The monomer–dimer gas on a two-dimensional net with coordination 4

The infinite net has sites A and B in each cell (r₁,r₂). The bonds are A–B, A–B(−1,0), A–B(0,−1), A–B(0,1) and their translates, where a bare letter means cell 0. Dimers cover bonds, no two sharing a site, with activity z = 1/2. Bound the pressure p = lim (ln Z)/N per site.

Bounds are rounded outwards (lower ones down, upper ones up). Gaps and percentages come from the printed numbers.

By Heilmann–Lieb the matching polynomial's roots are real, with squares x ≤ 4(4 − 1) = 12. So p is the mean of g(x) = ½ ln(1 + (1/2)x), whose derivatives alternate in sign. By Godsil, ⟨xᵏ⟩ counts closed walks of length 2k on the tree of self-avoiding paths.

From any site, the paths of 1, 2, … steps number 4, 12, 36, 104, 304, and the closed walks of 2, 4, … steps 4, 4² + 4×3 = 28, 4³ + 2×4×12 + 4×3² + 36 = 232, then 2088 and 19744.
With one ring of 4 bonds per cell, the mean first departs from that on the tree of all non-reversing paths at k = 4: 2092 − 8×1/2 = 2088.

For k = 0, 1, …, the moments mₖ = ⟨xᵏ⟩ begin 1, 4, 28, 232, 2088, 19744, 192940, 1930100. The means of (12 − x)xᵏ begin 8, 20, 104, 696, 5312, 43988.

A Gauss, Radau or Lobatto rule replaces the spectrum by a few weighted nodes with the same moments up to order K, fixing none, one or both ends of x's range as nodes. The others are the roots of a polynomial that is orthogonal under the weight which vanishes at those ends. The rule integrates a Hermite interpolant of g, whose remainder has one sign, so rules with a node at 0 give lower bounds and the others upper bounds.
K = 1: Lobatto gives (2/3) g(0) + (1/3) g(12), so p ≥ 0.324.
   Gauss gives g(4), so p ≤ 0.550.
K = 2: Radau gives (3/7) g(0) + (4/7) g(7), so p ≥ 0.429.
   Radau gives (16/19) g(5/2) + (3/19) g(12) ≈ 0.34144 + 0.15362, so p ≤ 0.496.
K = 3: Lobatto gives (9/26) g(0) + (125/221) g(26/5) + (3/34) g(12) ≈ 0 + 0.362 + 0.086, so p ≥ 0.448.
   Gauss, from the roots of x² − 10x + 12, gives 0.6387 g(5 − √13) + 0.3613 g(5 + √13) ≈ 0.1689 + 0.3014, so p ≤ 0.471.
K = 4: Radau, from the roots of 9x² − 116x + 290, gives (39/145) g(0) + 0.48205 g((58 − √754)/9) + 0.24898 g((58 + √754)/9) ≈ 0 + 0.2391 + 0.2177, so p ≥ 0.4568.
   Radau, from the roots of 27x² − 218x + 194, gives 0.5497 g(1.018) + 0.3971 g(7.056) + (39/733) g(12) ≈ 0.1131 + 0.2999 + 0.0518, so p ≤ 0.4648.
K = 5: Lobatto, from the roots of 97x² − 1058x + 2126, gives (742/3189) g(0) + 0.439423 g(2.65641) + 0.293961 g(8.25081) + (173/5097) g(12) ≈ 0 + 0.185678 + 0.240197 + 0.033024, so p ≥ 0.4588.
   Gauss, from the roots of 39x³ − 618x² + 2410x − 1384, gives 0.452555 g(0.69156) + 0.367067 g(5.1073) + 0.180378 g(10.0473) ≈ 0.0672 + 0.2327 + 0.1620, so p ≤ 0.4619.
K = 6: Radau, from the roots of 692x³ − 12919x² + 67940x − 87502, gives 0.1935 g(0) + 0.37912 g(1.9117) + 0.2896 g(6.364) + 0.13780 g(10.393) ≈ 0 + 0.12716 + 0.20718 + 0.12567, so p ≥ 0.4600.
   Radau, from the roots of 2968x³ − 41171x² + 136090x − 63218, gives 0.404576 g(0.5535) + 0.349979 g(4.238) + 0.223456 g(9.080) + 0.0219887 g(12) ≈ 0.04942 + 0.19905 + 0.19128 + 0.02139, so p ≤ 0.4612.

Gaps are relative to the last row's midpoint, p ≈ 0.461, and some odd K are skipped.
K | p ≥ | p ≤ | gap/p
6 | 0.4600 | 0.4612 | 0.26%
7 | 0.46029 | 0.46074 | 0.098%
8 | 0.46045 | 0.46064 | 0.041%
10 | 0.460525 | 0.460555 | 0.0065%
12 | 0.4605366 | 0.4605414 | 0.0010%
14 | 0.46053844 | 0.46053925 | 0.00018%
15 | 0.46053862 | 0.46053897 | 7.6×10⁻⁵%
These rules and 16 exact moments took 2 s. The Mayer series begins 1 − 7/4 + 29/6 − 261/16 ≈ −12.23, with growing terms. Over a range of z, K = 8 gives:
z | p ≥ | p ≤
1/8 | 0.182733 | 0.182734
1/4 | 0.300182 | 0.300193
1/2 | 0.46045 | 0.46064
1 | 0.6614 | 0.6630
2 | 0.8963 | 0.9031
5 | 1.243 | 1.271

The covered share of the sites is ρ = ⟨zx/(1 + zx)⟩. Its derivatives in x alternate too, and the rules without the top node are Padé approximants. These are the first few.
ρ ≤ 4z/(1 + 4z) ≤ 0.6667
ρ ≥ 4z/(1 + 7z) ≥ 0.4444
ρ ≤ (4z + 12z²)/(1 + 10z + 12z²) ≤ 0.5556
ρ ≥ (36z + 212z²)/(9 + 116z + 290z²) ≥ 0.5089
ρ ≤ (156z + 1380z² + 1384z³)/(39 + 618z + 2410z² + 1384z³) ≤ 0.5305
K = 15 gives 0.5241244 ≤ ρ ≤ 0.5241287. The Bethe approximation, which ignores rings, gives p ≈ 0.46024, and that lies 0.065% of p below the lower bound. As z → ∞, the upper rule for ½⟨ln x⟩ puts the entropy of close-packed dimers at most 0.3323 per site, where the Brègman–Kahn–Lovász bound ln(4!)/8 is 0.3973.